How much do the electrons of the mercury atom repel?

The mercury atom has 80 electrons and a fixed nucleus, with H = Σᵢ(−½∇ᵢ² − 80/rᵢ) + W (continuum, nonrelativistic, atomic units), where W sums 1/rᵢⱼ over 3160 pairs. Bound ⟨W⟩ and ⟨Σ1/rᵢ⟩ in an exact ground state, of energy E.

Bounds are rounded outwards (lower ones down, upper ones up). The gap and percentages come from the printed numbers.

The Hartree–Fock determinant [Xe] 4f¹⁴ 5d¹⁰ 6s² ¹S gives E ≤ −18408. So for any number t, a lower bound L on H + tW gives, in the ground state, t⟨W⟩ ≥ L − E ≥ L + 18408. Smearing the 80 electrons to Gaussians of width s lowers their repulsion, and their difference from a screening charge (charges q shaped like exp(−r²/a²)) has a positive Coulomb energy. Dropping that square gives Onsager's inequality W ≥ Σᵢu(rᵢ) − D, with u(r) = maxₛ[Σq erf(r/√(a² + s²))/r − 1/(√(2π)s)] and D = ΣΣqq′/√(π(a² + a′²)). That leaves independent electrons, whose lowest levels we add up. At t = 0, (q, a) = (3.8, 0.027), (15.6, 0.1), (35.8, 0.33), (23.5, 0.99) gives D ≤ 7320.28 (the unrounded sum of self-energies near 213, 971, 1549, 223 and cross terms near 646, 464, 102, 1828, 416, 910). At a few radii, with one term for each Gaussian and the smeared electron's self-energy last, adding the terms as rounded:

r | best s | u(r) | screened charge 80 − ru
0.01 | 0.014 | 136 + 174 + 122 + 27 − 28 = 431 | 75.7
0.03 | 0.018 | 102 + 168 + 122 + 27 − 22 = 397 | 68.1
0.1 | 0.038 | 37.9 + 127.0 + 118.0 + 26.7 − 10.5 = 299.1 | 50.1
0.3 | 0.090 | 12.7 + 51.9 + 93.7 + 25.9 − 4.4 = 179.8 | 26.1
1 | 0.31 | 3.80 + 15.60 + 35.74 + 19.44 − 1.29 = 73.29 | 6.7
3 | 1.2 | 1.27 + 5.20 + 11.93 + 7.78 − 0.33 = 25.85 | 2.5

Lower bounds on the filled levels of −½∇² − 80/r + u are 1s² −2784.01, 2s² −470.61, 2p⁶ −454.32, 3s² −112.76, 3p⁶ −104.70, 3d¹⁰ −89.24, 4s² −24.97, 4p⁶ −21.39, 4d¹⁰ −14.69, 4f¹⁴ −5.65, 5s² −4.22, 5p⁶ −3.01, 5d¹⁰ −1.08, 6s² −0.71, so E ≥ −11424.28 − 7320.28 ≥ −18745. That gap, 337 or 1.8% of the upper bound's size, gets divided by t, so t can't be small, while a large t distorts the atom.

The ground state's kinetic energy is |E| (virial theorem), so rescaling it gives the sharper 2|E| − t⟨W⟩ ≤ 2√(|E||L|). As |E| − √(|E||L|) grows with |E| here, 18408 may stand for |E|. The table shows both versions.

t | L | ⟨W⟩, plain | ⟨W⟩, rescaled
−1 | −28160 | ≤ 9752 | ≤ 8720
−0.7 | −24851 | ≤ 9205 | ≤ 8515
−0.5 | −22865 | ≤ 8914 | ≤ 8432
−0.3 | −21064 | ≤ 8854 | ≤ 8556
−0.2 | −20237 | ≤ 9145 | ≤ 8929
−0.15 | −19842 | ≤ 9560 | ≤ 9381
−0.07 | −19241 | ≤ 11900 | ≤ 11769
0.07 | −18282 | ≥ 1800 | ≥ 1803
0.15 | −17802 | ≥ 4040 | ≥ 4073
0.2 | −17525 | ≥ 4415 | ≥ 4469
0.3 | −17023 | ≥ 4616 | ≥ 4706
0.5 | −16180 | ≥ 4456 | ≥ 4599
0.7 | −15481 | ≥ 4181 | ≥ 4362

At t = −0.5, with u and D multiplied by 0.5, (q, a) = (2.6, 0.022), (11.5, 0.073), (33.2, 0.21), (32.5, 0.48) gives 0.5D ≤ 5024.81 (the unrounded sum of self-energies near 61.3, 361, 1047, 439 and cross terms near 221, 231, 99.2, 969, 434, 1162) and, per electron, the lower bounds 1s² −2954.76, 2s² −602.41, 2p⁶ −593.13, 3s² −207.70, 3p⁶ −202.57, 3d¹⁰ −192.74, 4s² −92.88, 4p⁶ −90.09, 4d¹⁰ −84.77, 4f¹⁴ −77.37, 5s² −50.89, 5p⁶ −49.42, 5d¹⁰ −46.66, 5f² −42.97, so H + tW ≥ −17839.36 − 5024.81 ≥ −22865. Hence ⟨W⟩ ≤ 2(18408 − √(18408 × 22865))/(−0.5) ≤ 8432.

At t = 0.3, with u and D multiplied by 1.3, (q, a) = (4.2, 0.029), (16.2, 0.11), (26.3, 0.36), (15.8, 1.1) gives 1.3D ≤ 6608.03 (the unrounded sum of self-energies near 315, 1237, 996, 118 and cross terms near 877, 449, 88.5, 1660, 340, 527) and, per electron, the lower bounds 1s² −2727.25, 2s² −434.45, 2p⁶ −414.49, 3s² −95.37, 3p⁶ −86.15, 3d¹⁰ −68.50, 4s² −18.15, 4p⁶ −14.53, 4d¹⁰ −7.98, 5s² −1.71, 5p⁶ −0.73, 10 at the edge of the continuum −0.01, 4f¹⁴ −0.01, 6s² −0.01, so H + tW ≥ −10414.32 − 6608.03 ≥ −17023. Hence ⟨W⟩ ≥ 2(18408 − √(18408 × 17023))/0.3 ≥ 4706.

So 4706 ≤ ⟨W⟩ ≤ 8432, around the determinant's 7033. The width is 53% of that value and 11 times the energy gap, and rescaling removed 12% of the plain interval. The virial theorem also gives 80⟨Σ1/rᵢ⟩ = ⟨W⟩ + 2|E|, so ⟨Σ1/rᵢ⟩ is between (4706 + 36816)/80 ≥ 519 and (8432 + 37490)/80 ≤ 575. The determinant has 2 × 79.5 + 2 × 18.7 + 6 × 18.8 + 2 × 7.3 + 6 × 7.2 + 10 × 7.2 + 2 × 3.2 + 6 × 3.1 + 10 × 2.9 + 14 × 2.6 + 2 × 1.3 + 6 × 1.2 + 10 × 0.9 + 2 × 0.4 ≈ 549, subshell by subshell. The ratio of repulsion to nuclear attraction, ⟨W⟩/(⟨W⟩ + 2|E|), lies between 0.111 and 0.187, where Thomas–Fermi theory has 1/7.